Free energy of a mixed-spin Heisenberg cluster of five sites

Quantum spins a, c of size 3/2 and b, d, e of size 1 have H = ΣJ S·S′ = a·b + c·d + c·e − 2 (b·d + b·e + d·e). With ħ and Boltzmann's constant 1, bound F = −T ln Z at T = 3.

Bounds are rounded outwards (lower ones down, upper ones up), and the gaps between them come from the printed numbers.

There are 4² × 3³ = 432 states. With X = S(S + 1) = 15/4 and 2, the means mₙ of Hⁿ over them are m₁ = 0, m₂ = ΣJ²XX′/3 = (3×2×(15/4) + 3×4×2²)/3 = 47/2 and, with two triangles, bde and cde, m₃ = (2/3)ΣΠ(JX) − ΣJ³XX′/6 = (2/3)(−64 − 30) − (−147/2)/6 = −605/12. Exact integer traces give the next ones as 32479/24, −992615/144, 10685371/96, −161870065/192.

Adding angular momenta, a·b ≥ −5/2, −2 d·(b + e) ≥ −4, −2 b·e ≥ −2 and c·(d + e) ≥ −9/2, so H ≥ −13. Likewise a·b ≤ 3/2, −2 (b·d + b·e + d·e) ≤ 6 and c·(d + e) ≤ 3, so H ≤ 21/2.

Z/432 is the mean over the spectrum of φ(x) = exp(−(1/3)x), whose derivatives alternate in sign. A Gauss, Radau or Lobatto rule replaces the spectrum by a few weighted nodes with the same first K moments. It fixes none, one or both of those two ends as nodes, and the others are the roots of an orthogonal polynomial. By Hermite's remainder it overestimates Z if it has a node at −13, and otherwise underestimates it.
K = 2: Radau gives (47/385) φ(−13) + (338/385) φ(47/26) ≈ 9.302 + 0.481, so F ≥ −25.048.
   Radau gives (441/535) φ(−47/21) + (94/535) φ(21/2) ≈ 1.738 + 0.005, so F ≤ −19.872.
K = 3: Lobatto gives 0.074813 φ(−13) + 0.8268 φ(−25/339) + 0.09843 φ(21/2) ≈ 5.701 + 0.847 + 0.003, so F ≥ −23.845.
   Gauss, from the roots of 282x² + 605x − 6627, gives 0.39197 φ(−6.0376) + 0.60803 φ(3.8922) ≈ 2.933 + 0.166, so F ≤ −21.598.
K = 4: Radau, from the roots of 99498x² − 110805x − 1752028, gives 0.035518 φ(−13) + 0.49114 φ(−3.6762) + 0.4733 φ(4.790) ≈ 2.706 + 1.673 + 0.096, so F ≥ −22.701.
   Radau, from the roots of 92448x² + 460245x − 1586353, gives 0.27927 φ(−7.3220) + 0.6771 φ(2.344) + 0.04362 φ(21/2) ≈ 3.206 + 0.310 + 0.001, so F ≤ −21.978.
K = 5: Lobatto, from the roots of x² + 1.62933x − 17.4064, gives 0.024835 φ(−13) + 0.37774 φ(−5.0656) + 0.57146 φ(3.4362) + 0.025965 φ(21/2) ≈ 1.892 + 2.044 + 0.182 + 0.001, so F ≥ −22.453.
   Gauss, from the roots of x³ + 4.0484x² − 48.902x − 44.720, gives 0.15542 φ(−8.9527) + 0.5247 φ(−0.8657) + 0.3199 φ(5.770) ≈ 3.0729 + 0.7002 + 0.0467, so F ≤ −22.225.
K = 6: Radau, from the roots of x³ + 0.46206x² − 44.908x + 18.430, gives 0.01393 φ(−13) + 0.2230 φ(−7.126) + 0.5140 φ(0.4137) + 0.2491 φ(6.251) ≈ 1.061 + 2.398 + 0.448 + 0.031, so F ≥ −22.318.
   Radau, from the roots of x³ + 6.9856x² − 34.279x − 95.122, gives 0.11968 φ(−9.5345) + 0.44815 φ(−2.132) + 0.41952 φ(4.680) + 0.012646 φ(21/2) ≈ 2.873 + 0.912 + 0.088 + 0.0004, so F ≤ −22.267.

Twenty traces took 0.08 s. Gaps are relative to −T ln 432 − F, which is 4.09 at the last row's midpoint, and K = 11 is skipped.
K | F ≥ | F ≤ | gap
6 | −22.318 | −22.267 | 1.2%
7 | −22.299 | −22.286 | 0.32%
8 | −22.2913 | −22.2892 | 0.051%
9 | −22.29060 | −22.29020 | 0.0098%
10 | −22.290351 | −22.290295 | 0.0014%
12 | −22.2903241 | −22.2903230 | 2.7×10⁻⁵%
For the lower bound at K = 6, the bond-by-bond floor −27/2 gives −22.323, and the floor −12.32 from a certified diagonalization gives −22.312.

The susceptibility has χT = tr M²e^(−H/T)/Z, with M = ΣSᶻ. The same rules bound that trace, on the spectrum weighted by M², and it is divided by the opposite bound on Z. The mean of M² over all states is ΣX/3 = 9/2, that of M²H is (2/9)ΣJXX′ = −1/3, and higher powers of H give 3157/36, −9409/72, 563243/144, −4161401/288. With K = 12:
T | F ≥ | F ≤ | χT ≥ | χT ≤
12 | −73.850 | −73.849 | 4.454 | 4.455
6 | −38.516 | −38.515 | 4.241 | 4.242
3 | −22.291 | −22.290 | 3.461 | 3.462
3/2 | −15.747 | −15.746 | 2.084 | 2.086
3/4 | −13.41 | −13.35 | 0.92 | 1.11